Diffusion coefficient of an exclusion process with longer or concerted jumps

Each site of an infinite chain is empty (0) or holds a particle (1). Strings of adjacent sites change at these rates:
0100 ⇌ 0010: 4 both ways
1101 ⇌ 1011: 2 both ways
100 ⇌ 001: 2 both ways
1010 ⇌ 0101: 1/2 both ways
In equilibrium the sites are independent, and 0, 1 have probabilities 3/4, 1/4. Particles are conserved, so there is no gap: if nothing else is conserved, hydrodynamics predicts that a wave of small wave number k relaxes at the rate Dk². Bound the Green–Kubo coefficient D.

Bounds are rounded outwards (lower ones down, upper ones up). Percentages come from the printed bounds, and the one after “at least” is rounded down.

The density is 1/4, and the particle number's variance per site is χ = 3/16. By the Varadhan–Spohn formula, Dχ is the infimum of ΣPc(d + δG)². The sum is over the forward moves, of probability P, rate c and particle displacement d, and δG is the change in any weighted count G of local patterns. G = 0 gives Dχ ≤ (27/256)(4) + (3/256)(2) + (9/64)(2)(4) + (9/256)(1/2)(4) = 105/64, so D ≤ 35/4.

Upper bounds. Let N count a pattern, with * for any site. Scaling one count optimally removes b²/A, where b = ΣPc·d·δG and A = ΣPc·δG². For G = N(1*11) − N(11*1), the flux Pc, in units of 1/131072, splits by (d, δG) as (1, 0): 49188, (1, 1): 7992, (1, 2): 1188, (2, −2): 81, (2, −1): 3132, (2, 0): 31959, (2, 1): 3834, (2, 2): 162. The distinct gains from a pattern of up to 4 sites that contains no 0, alone or less its mirror image:
G | b | A | D ≤
N(1*11) | 189/4096 | 0.07965 | 8.608
N(1*11) − N(11*1) | 189/2048 | 0.1578 | 8.463

Lower bounds. Take other reversible rates a, of either sign, on the same moves, such that forward minus backward rates in a window equal h(window less its last site) − h(window less its first). Then ΣPa·δG = 0 for every G, and Cauchy–Schwarz gives Dχ ≥ (ΣPad)²/Σ(Pa²/c).
With each rule padded to 4 sites (an odd extra site goes on the right), take a = 5 for 0100→0010, −6 for 1101→1011, 7 for 1000→0010, 7 for 1001→0011, 1 for 1010→0101. Then h = 12[*1*] − 5[*11] + 7[1**] + 6[1*1] − 12[11*] − [111], where brackets test a pattern. So Dχ ≥ (639/256)²/(4491/1024), and D ≥ 7.576.
With each rule padded to 6 sites (an odd extra site goes on the right), take a = 9 for 001000→000100, 6 for 001001→000101, 6 for 101000→100100, 3 for 101001→100101, −4 for 011010→010110, −4 for 011011→010111, −4 for 111010→110110, −4 for 111011→110111, 8 for 010000→000100, 8 for 010001→000101, 11 for 010010→000110, 11 for 010011→000111, 11 for 110000→100100, 11 for 110001→100101, 11 for 110010→100110, 11 for 110011→100111, 2 for 010100→001010, 1 for 010101→001011, 1 for 110100→101010, and otherwise 0. Then h = 17[**1**] − 3[**1*1] − 6[**11*] + 3[**111] + 8[*1***] + 3[*1**1] + 8[*1*1*] − 4[*1*11] − 14[*11**] − 2[*111*] + [*1111] − 3[1*1**] + 4[1*1*1] + 3[1*11*] − 4[1*111] + 3[11***] − 3[11**1] − 4[11*1*] + 4[11*11] − [111*1] + [1111*]. So Dχ ≥ (111/32)²/(8.104), and D ≥ 7.918.

Optimizing over all patterns, or all such rates, within a window:
sites | independent choices of a | D ≥ | D ≤ | seconds
2 | – | – | 8.750 | <0.01
3 | – | – | 8.750 | <0.01
4 | 3 | 7.577 | 8.463 | <0.01
5 | – | – | 8.432 | 0.01
6 | 6 | 7.922 | 8.397 | 0.1
7 | – | – | 8.387 | 0.3
8 | 17 | 8.202 | 8.382 | 2
10 | 59 | 8.307 | – | 1

So 8.307 ≤ D ≤ 8.382, a width of 0.89% of the upper bound. The uncorrelated estimate G = 0 is too high by at least 4.3%. With the same rates at other densities (a on 8 sites, G on 7):
density | bound from G = 0 | D ≥ | D ≤
1/28 | 11.51 | 11.48 | 11.50
1/10 | 10.64 | 10.52 | 10.57
1/2 | 6.000 | 5.033 | 5.334
3/4 | 3.750 | 3.308 | 3.400